Grand potential of free fermions on the medial martini lattice at T = 1/2

The infinite medial martini lattice has sites A to F in each cell (r₁,r₂). The bonds are A–B, A–C, A–E(1,−1), A–F(0,−1), B–C, B–D, B–E, C–D, C–F, D–E, D–F, E–F(−1,0) and their translates, where a bare letter means cell 0. Spinless fermions hop with the one-particle matrix h, whose elements are −1 on every bond, with site energies 2 measured from the chemical potential. With Boltzmann's constant 1, bound W = 1 − T ln 2 − Ω, where Ω is the grand potential per site.

Bounds are rounded outwards (lower ones down, upper ones up), and the gaps between them come from the printed numbers.

Over h's eigenvalues ε, Ω = ⟨ε⟩/2 − T⟨ln 2cosh(ε/2T)⟩. So W is the mean of g(x) = (1/2) ln cosh(√x) over the spectrum of x = h². As a sum of T ln(1 + x/ν²) over Matsubara frequencies ν, g has derivatives of alternating sign. The largest absolute row sum of h is 6, so x ≤ 36.

Summing the squares in a row of hᵏ gives the diagonal of h²ᵏ.
At A, E and F, h²: 2² + 4×1² = 8; h⁴: 8² + 4×3² + 2² + 6×1² = 110; h⁶: 28² + 2×14² + 2×13² + 8² + 4×4² + 2×3² + 2×2² + 8×1² = 1676; h⁸: 110² + 2×53² + 2×49² + 38² + 4×20² + 2×14² + 2×10² + 8×4² + 16×1² = 26300.
At B, C and D, h²: 2² + 4×1² = 8; h⁴: 8² + 2×3² + 3×2² + 4×1² = 98; h⁶: 26² + 2×14² + 2×9² + 8² + 4×4² + 2×2² + 8×1² = 1374; h⁸: 98² + 2×53² + 38² + 2×29² + 4×20² + 2×10² + 8×5² + 8×2² + 8×1² = 20388.

For k = 0, 1, …, the moments mₖ = ⟨xᵏ⟩ begin 1, 8, 104, 1525, 23344, 364208, 5739309, 90965372. The means of (36 − x)xᵏ begin 28, 184, 2219, 31556, 476176, 7372179.

A Gauss, Radau or Lobatto rule replaces the spectrum by a few weighted nodes with the same moments up to order K, fixing none, one or both ends of x's range as nodes. The others are the roots of a polynomial that is orthogonal under the weight which vanishes at those ends. The rule integrates a Hermite interpolant of g, whose remainder has one sign, so rules with a node at 0 give lower bounds and the others upper bounds.
K = 1: Lobatto gives (7/9) g(0) + (2/9) g(36), so W ≥ 0.589.
   Gauss gives g(8), so W ≤ 1.070.
K = 2: Radau gives (5/13) g(0) + (8/13) g(13), so W ≥ 0.896.
   Radau gives (98/103) g(46/7) + (5/103) g(36) ≈ 0.893 + 0.129, so W ≤ 1.022.
K = 3: Lobatto gives 0.3540 g(0) + 0.6373 g(2219/184) + 0.008727 g(36) ≈ 0 + 0.886 + 0.023, so W ≥ 0.909.
   Gauss, from the roots of 40x² − 693x + 1384, gives 0.5521 g(2.303) + 0.4479 g(15.02) ≈ 0.241 + 0.713, so W ≤ 0.954.
K = 4: Radau, from the roots of 1384x² − 28152x + 102151, gives 0.20432 g(0) + 0.40634 g(4.727) + 0.38934 g(15.614) ≈ 0 + 0.3035 + 0.6344, so W ≥ 0.937.
   Radau, from the roots of 28276x² − 475272x + 882343, gives 0.5339 g(2.125) + 0.4651 g(14.68) + 0.001022 g(36) ≈ 0.218 + 0.730 + 0.003, so W ≤ 0.951.
K = 5: Lobatto, from the roots of 80213x² − 1599420x + 5532128, gives 0.19381 g(0) + 0.40674 g(4.454) + 0.39932 g(15.486) + 0.00012959 g(36) ≈ 0 + 0.2912 + 0.6474 + 0.0003, so W ≥ 0.9389.
   Gauss, from the roots of 6957x³ − 167176x² + 958104x − 887953, gives 0.37444 g(1.1444) + 0.26587 g(7.0372) + 0.35969 g(15.848) ≈ 0.0913 + 0.2612 + 0.5914, so W ≤ 0.9439.

Gaps are relative to the last row's midpoint, W ≈ 0.942, and some odd K are skipped.
K | W ≥ | W ≤ | gap/W
6 | 0.9415 | 0.9436 | 0.22%
7 | 0.94163 | 0.94212 | 0.052%
8 | 0.94192 | 0.94210 | 0.019%
10 | 0.941958 | 0.941984 | 0.0028%
12 | 0.9419623 | 0.9419647 | 0.00025%
14 | 0.94196312 | 0.94196346 | 3.6×10⁻⁵%
These rules and 20 exact moments took 0.3 s. The high-temperature series begins 2 − 13/3 + 305/18 − 24803/315 ≈ −64.13, with growing terms. Over a range of T, K = 8 gives:
T | W ≥ | W ≤
2 | 0.445175 | 0.445176
1 | 0.710888 | 0.710889
1/2 | 0.94192 | 0.94210
1/4 | 1.0865 | 1.0894
1/8 | 1.1628 | 1.1719

The derivatives of ½√x tanh(√x/2T) and of √x alternate too. At K = 14, the first gives the energy −0.2141478 ≤ ⟨H − μN⟩ ≤ −0.2141438 per site, hence for the entropy s = (⟨H − μN⟩ − Ω)/T, 0.1487778 ≤ s ≤ 0.1487866. The second gives −0.2513 ≤ Ω ≤ −0.2442 at T = 0.